The order of the low levels of LiHeH⁴⁺ (equilateral triangle, R = 1.25 bohr)

Two electrons move in the continuum around fixed nuclei: Li, He and H form an equilateral triangle of side R, where R = 1.25. In atomic units Ĥ = h₁ + h₂ + 1/r₁₂, with h = −∇²/2 − 3/r_Li − 2/r_He − 1/r_H. Energies omit the nuclear repulsion, 2/1.25 + 3/1.25 + 6/1.25 = 8.8. The point group is Cs, with Li at (0.55, 0, 0), He at (−0.63, 0.41, 0) and H at (−0.39, −0.82, 0). Levels are numbered 1¹A′, 2¹A′, … in each sector. How much of their order can be proved?

Bounds are rounded outwards (lower ones down, upper ones up). Gaps come from the printed numbers.

The states of h below −0.9 are counted by the eigenvalues above 1 of its Birman–Schwinger kernel. Expanding that in 1950 Sturmians, with a bound on the rest, shows that eigenvalue number 30 is at most 0.964, so there are only 29: 19×a′ + 10×a″. Gaussian orbitals |i⟩ approximate those, and 6×a′ + 3×a″ more allow for correlation. Bounds on their residuals prove h ≥ Σ eᵢ|i⟩⟨i| − 0.9(1 − P), where P projects on all 38. These are the main ones used below, with their radius about the centre of charge, their mean inverse distance from each kind of centre (which shows where they sit) and their e:

orbital | √⟨r²⟩ | ⟨1/r_Li⟩ | ⟨1/r_He⟩ | ⟨1/r_H⟩ | e
1a′ | 0.740 | 2.83 | 0.94 | 0.86 | −7.020
2a′ | 0.991 | 1.16 | 2.04 | 0.87 | −4.852
3a′ | 1.23 | 0.90 | 0.88 | 1.40 | −3.557
1a″ | 1.33 | 0.91 | 0.79 | 0.73 | −3.107
4a′ | 1.8 | 0.86 | 0.58 | 0.55 | −2.594
5a′ | 1.6 | 0.83 | 0.87 | 0.68 | −2.281

Without repulsion a configuration has its bare energy, the sum of its e. A state with an electron outside P is only known to lie above −7.020 − 0.9 = −7.920, a ceiling on every bound from these orbitals. Bazley's projection restores part of the repulsion: by Cauchy–Schwarz, 1/r₁₂ is at least the operator that is (Q r₁₂ Q)⁻¹ on a set Q of configurations and 0 elsewhere, so that replacement lowers every level. Here Q holds all 1444 products, and the true Ĥ in the same space gives upper bounds (42 s). Each gap is relative to the level's distance below the one-electron ion at −7.015.

level | leading configuration (uncertified) | its bare energy | lower | upper | gap
1¹A′ | (1a′)² 94% | −7.020 − 7.020 = −14.040 | −12.557 | −12.440 | 2.2%
1³A′ | 1a′ 2a′ over 99% | −7.020 − 4.852 = −11.872 | −11.085 | −11.067 | 0.44%
2¹A′ | 1a′ 2a′ 92% | −7.020 − 4.852 = −11.872 | −10.780 | −10.684 | 2.6%
2³A′ | 1a′ 3a′ 98% | −7.020 − 3.557 = −10.577 | −9.816 | −9.794 | 0.79%
3¹A′ | 1a′ 3a′ 96% | −7.020 − 3.557 = −10.577 | −9.714 | −9.669 | 1.7%
1³A″ | 1a′ 1a″ 97% | −7.020 − 3.107 = −10.127 | −9.372 | −9.353 | 0.81%
1¹A″ | 1a′ 1a″ 94% | −7.020 − 3.107 = −10.127 | −9.283 | −9.245 | 1.7%
3³A′ | 1a′ 4a′ 96% | −7.020 − 2.594 = −9.614 | −8.980 | −8.961 | 0.98%
4¹A′ | 1a′ 4a′ 89% | −7.020 − 2.594 = −9.614 | −8.913 | −8.872 | 2.2%
5¹A′ | 1a′ 5a′ 52% | −7.020 − 2.281 = −9.301 | −8.665 | −8.606 | 3.7%
4³A′ | 1a′ 5a′ 63% | −7.020 − 2.281 = −9.301 | −8.657 | −8.626 | 1.9%

The same calculation puts every other level at −8.595 or above, so exactly 6·1 + 5·3 = 21 states lie lower, counting each level's spin and spatial degeneracy. The proved order is 1¹A′ < 1³A′ < 2¹A′ < 2³A′ < 3¹A′ < 1³A″ < 1¹A″ < 3³A′ < 4¹A′ < {5¹A′, 4³A′}, with overlapping enclosures in braces.

Separate Temple–Lehmann bounds with correlated Gaussians narrow 1¹A′ to [−12.4486752, −12.4485903], 1³A′ to [−11.068896, −11.068736], 2¹A′ to [−10.69427, −10.69361], 3¹A′ to [−9.6775, −9.6752] and 1³A″ to [−9.355963, −9.355312].

Where one configuration makes up at least half of both a triplet and a singlet of the same symmetry, the best of these enclosures test Hund's rule. The means are those of the pure configuration in each spin:

configuration | levels | ⟨r₁₂⟩ | ⟨1/r₁₂⟩ | singlet − triplet | lower level
1a′ 2a′ | 1³A′, 2¹A′ | 1.38, 1.15 | 0.815, 1.21 | [0.374466, 0.375286] | triplet
1a′ 3a′ | 2³A′, 3¹A′ | 1.44, 1.31 | 0.803, 0.973 | [0.1165, 0.1408] | triplet
1a′ 1a″ | 1³A″, 1¹A″ | 1.46, 1.33 | 0.807, 0.972 | [0.072312, 0.110963] | triplet
1a′ 4a′ | 3³A′, 4¹A′ | 1.73, 1.68 | 0.684, 0.828 | [0.048, 0.108] | triplet
1a′ 5a′ | 4³A′, 5¹A′ | 1.65, 1.61 | 0.730, 0.838 | [−0.039, 0.051] | undecided